Consistent marginals for the antiferromagnetic Ising chain in a tilted field

Each site n ∈ ℤ has a spin ½, with Pauli matrices Xₙ, Yₙ, Zₙ, and

H = Σₙ [XₙXₙ₊₁ − 1.5 Zₙ − 2 Xₙ].

Bound the ground-state energy per site, e, by requiring a cluster's density matrix to look translation invariant.

Gaps and percentages come from the printed, rounded numbers, unless stated otherwise.

On sites 1, 2, 3, sharing each term equally among its copies gives

K = (1/2) (X₁X₂ + X₂X₃) − (1/2) (Z₁ + Z₂ + Z₃) − (2/3) (X₁ + X₂ + X₃),

whose translates add up to H. The lowest of the 8 levels of K is −2.2523. So e ≥ −2.253 (bounds are verified and rounded outwards). Averaged over translations, the true state has the same reduced density matrix (marginal) on sites 1, 2 and on 2, 3, and minimizing ⟨K⟩ under that condition raises the bound to −2.132. To see what matters, each row below requires one more operator to have the same mean on all its copies in the cluster. Each was picked for its gain and simplicity, from up to 13 tried at that step.

operator | copies' means in the previous optimal density matrix | e ≥ | part of the full gain so far
Xₙ | 0.75, −0.19, 0.75 | −2.151 | 84%
Zₙ | 0.853, 0.814, 0.853 | −2.132 | 100%

The multipliers of these conditions add terms that cancel between translates. Rounded, they give the certificate

K′ = 0.5 X₁X₂ + 0.5 X₂X₃ − 0.12 Z₁ − 1.26 Z₂ − 0.12 Z₃ − 0.36 X₁ − 1.28 X₂ − 0.36 X₃.

The lowest of the 8 levels of K′ is −2.1315. So e ≥ −2.132.

On sites 1…4, equal shares give −2.1829, and equal marginals on 1, 2, 3 and on 2, 3, 4 give −2.1229.

operator | copies' means in the previous optimal density matrix | e ≥ | part of the full gain so far | lost if only this row is dropped (from unrounded values)
Xₙ | 0.65, 0.27, 0.27, 0.65 | −2.1411 | 70% | 44%
Zₙ | 0.857, 0.823, 0.823, 0.857 | −2.12781 | 92% | 30%
XₙXₙ₊₁ | 0.030, 0.089, 0.030 | −2.1230 | 99.8% | 8%

Rounded, the multipliers of these conditions give

K″ = 0.25 X₁X₂ + 0.5 X₂X₃ + 0.25 X₃X₄ − 0.75 Z₂ − 0.75 Z₃ − 0.15 X₁ − 0.85 X₂ − 0.85 X₃ − 0.15 X₄.

The lowest of the 16 levels of K″ is −2.1271. The lowest is a root of 400λ⁴ − 2356λ² − 1056λ + 225. So e ≥ −2.1271. The last row's −2.1230 uses the multipliers before rounding, and the full −2.1229 uses all the conditions, in separate certificates.

Matrix-product states of bond dimension χ give e ≤ −2.120591 (χ = 2) and −2.120596 (χ = 4 to 32). The best product state found has −2.051097, so the correlation energy is about 0.069499. The table's three lower bounds impose no condition, equal means for the terms of H, and equal marginals. The gap from the third to −2.120596 is given relative to the correlation energy.

cluster | states | no condition | terms of H | marginals | gap | time
1, 2 | 4 | −2.175 | −2.175 | −2.175 | 78% | 0.01 s
1, 2, 3 | 8 | −2.253 | −2.132 | −2.132 | 16% | 0.01 s
1…4 | 16 | −2.1829 | −2.1230 | −2.1229 | 3.3% | 0.02 s
1…5 | 32 | −2.176 | −2.12130 | −2.12090 | 0.44% | 0.03 s
1…6 | 64 | −2.162 | −2.12084 | −2.12076 | 0.24% | 0.1 s
1…7 | 128 | −2.156 | −2.12072 | −2.120619 | 0.033% | 3 s

Hence −2.120619 ≤ e ≤ −2.120596. The lower bound comes from the marginals on sites 1…7, by a separate certificate that is not printed. On sites 1…7, operators outside H close 81% of the gap left at −2.12072.

uncertified mean | optimum on 3 spins | on 7 | trial state
XₙXₙ₊₁ | 0.028 | 0.075 | 0.075
Zₙ | 0.837 | 0.840 | 0.840
Xₙ | 0.452 | 0.468 | 0.468

The optimum has entropy under 0.01 bits on sites 1, 2, 3 but 0.17 on 1, 2, a drop that no translation-invariant state can have. On 1…7 the drop is 0.050 bits.

With coefficient g on O = Xₙ, equal marginals within sites 1…6 and freshly optimized trial states with χ ≤ 16 give:

g | e ≥ | e ≤ | product state | gap | ⟨O⟩ at the optimum | in the trial state
−0.5 | −1.7017 | −1.6981 | −1.5856 | 3.2% | 0.103 | 0.106
−1 | −1.7808 | −1.7788 | −1.6621 | 1.7% | 0.215 | 0.219
−2 | −2.12076 | −2.120596 | −2.051097 | 0.24% | 0.467 | 0.468
−3 | −2.706065 | −2.706061 | −2.682562 | 0.017% | 0.692 | 0.692
−4 | −3.474854 | −3.474853 | −3.468280 | 0.015% | 0.831 | 0.831